Laser alignment of dibromomethane at 50 GW/cm²

Treat dibromomethane (SMILES BrCBr) as a rigid rotor with polarizabilities 11.62, 7.61 and 7 Å³ along its principal axes of inertia a, b and c (B3LYP/def2-SVPD), in a linearly polarized, nonresonant laser. With no angular momentum about the polarization, a state is a function of the polarization's direction n = (x, y, z) in that frame. In GHz, with L = −i n×∇ on the unit sphere, rounded rotational constants, a coupling of 0.3163 per Å³·GW/cm² and an isotropic shift dropped,

H = 26.53 L_x² + 1.192 L_y² + 1.15 L_z² − 73.1x² − 9.6y².

Ignoring nuclear spin, bound the ground level E, the distance δ to the lowest level that is odd under n → −n, and the alignment ⟨x²⟩. All claims are about this model, not about experiment.

Bounds, including derived ones, are rounded outwards (lower ones down, upper ones up). Percentages come from the printed numbers.

Write X = x², Y = y² and Z = z², so that X + Y + Z = 1. Since ‖(iL_x − w·yz)ψ‖² ≥ 0, L_x² ≥ w(Z − Y) − w²YZ for any real w, and cyclically for the other axes. The choices w = (−0.11, 7.13, −7.03) give

26.53 L_x² ≥ −2.9183(Z − Y) − 0.321013YZ,
1.192 L_y² ≥ 8.49896(X − Z) − 60.5975848ZX,
1.15 L_z² ≥ −8.0845(Y − X) − 56.834035XY,

so H ≥ U ≈ −56.517X − 14.766Y − 11.417Z − 0.321YZ − 60.598ZX − 56.834XY. A quadratic on a triangle is lowest at a corner, or at a stationary point of an edge or of the inside. The corners give −56.517, −14.766 and −11.417, and the stationary points −57.507 at (0.872, 0, 0.128) and −57.517 at (0.867, 0.133, 0). Hence E ≥ −57.52, where the potential alone gives −73.1.

The table shows what each square is worth, with the other w's optimized again. If the w's add to zero, U is the local energy of the exponential of a quadratic form, as in Barta's method. Slack is the distance to the best upper bound below, −56.431270843, relative to the zero-point energy 16.7.

choice | bound | slack
all three free | −57.52 | 6.5%
sum zero: (−0.11, 7.1, −6.99) | −57.52 | 6.5%
without 26.53 L_x² | −57.53 | 6.6%
without 1.192 L_y² | −62.06 | 34%
without 1.15 L_z² | −61.77 | 32%

Here the third free parameter gains almost nothing over Barta's form.

From above, |x|⁶ has ⟨x²⟩ = 13/15 and energy 2.342·36/11 − 73.1·13/15 − 9.6/15, so E ≤ −56.32, too high by 0.67% of the zero-point energy. To converge, keep the spherical harmonics of one parity up to degree J (Ritz's upper bound), and among the rest replace the potential by −73.1. That lowers H and leaves only degree J + 2 coupled, while higher degrees lie above 1.15(J + 4)(J + 5) − 73.1.

J (even, odd) | E | odd level | δ | time
0, 1 | [−75, −27] | [−71, −43] | [−44, 32] | 10 ms
2, 3 | [−65, −51] | [−59.5, −54.5] | [−9, 11] | 10 ms
4, 5 | [−57.1, −55.8] | [−56.54, −56.28] | [−0.8, 0.9] | 20 ms
6, 7 | [−56.446, −56.403] | [−56.4326, −56.4263] | [−0.030, 0.020] | 30 ms
8, 9 | [−56.43145, −56.43068] | [−56.430845, −56.430764] | [−0.00017, 0.00069] | 30 ms
10, 11 | [−56.4312721, −56.4312647] | [−56.43082884, −56.43082825] | [0.0004358, 0.0004439] | 40 ms
12, 13 | [−56.431270854, −56.431270809] | [−56.430828748, −56.430828740] | [0.000442061, 0.000442114] | 70 ms
14, 15 | [−56.431270850, −56.431270843] | [−56.430828748, −56.430828742] | [0.000442095, 0.000442108] | 100 ms

This passes the three squares at J = 4. Without the laser δ would be 2.342, so it is now 0.00019 of that. E is concave in the coefficient 73.1 of −x², with slope −⟨x²⟩. It is at least −55.82349 at 72.4 and −57.03954 at 73.8, and at most −56.43127 midway. So (−55.82349 + 56.43127)/0.7 ≤ ⟨x²⟩ ≤ (−56.43127 + 57.03954)/0.7, and the a axis of dibromomethane has 0.86825 ≤ ⟨x²⟩ ≤ 0.86896. The last Ritz state has means (0.869, 0.066, 0.065) for (X, Y, Z), uncertified.

Gaps and ratios use the printed bounds unless stated. Intermediate decimals and uncertified values are each rounded from full precision.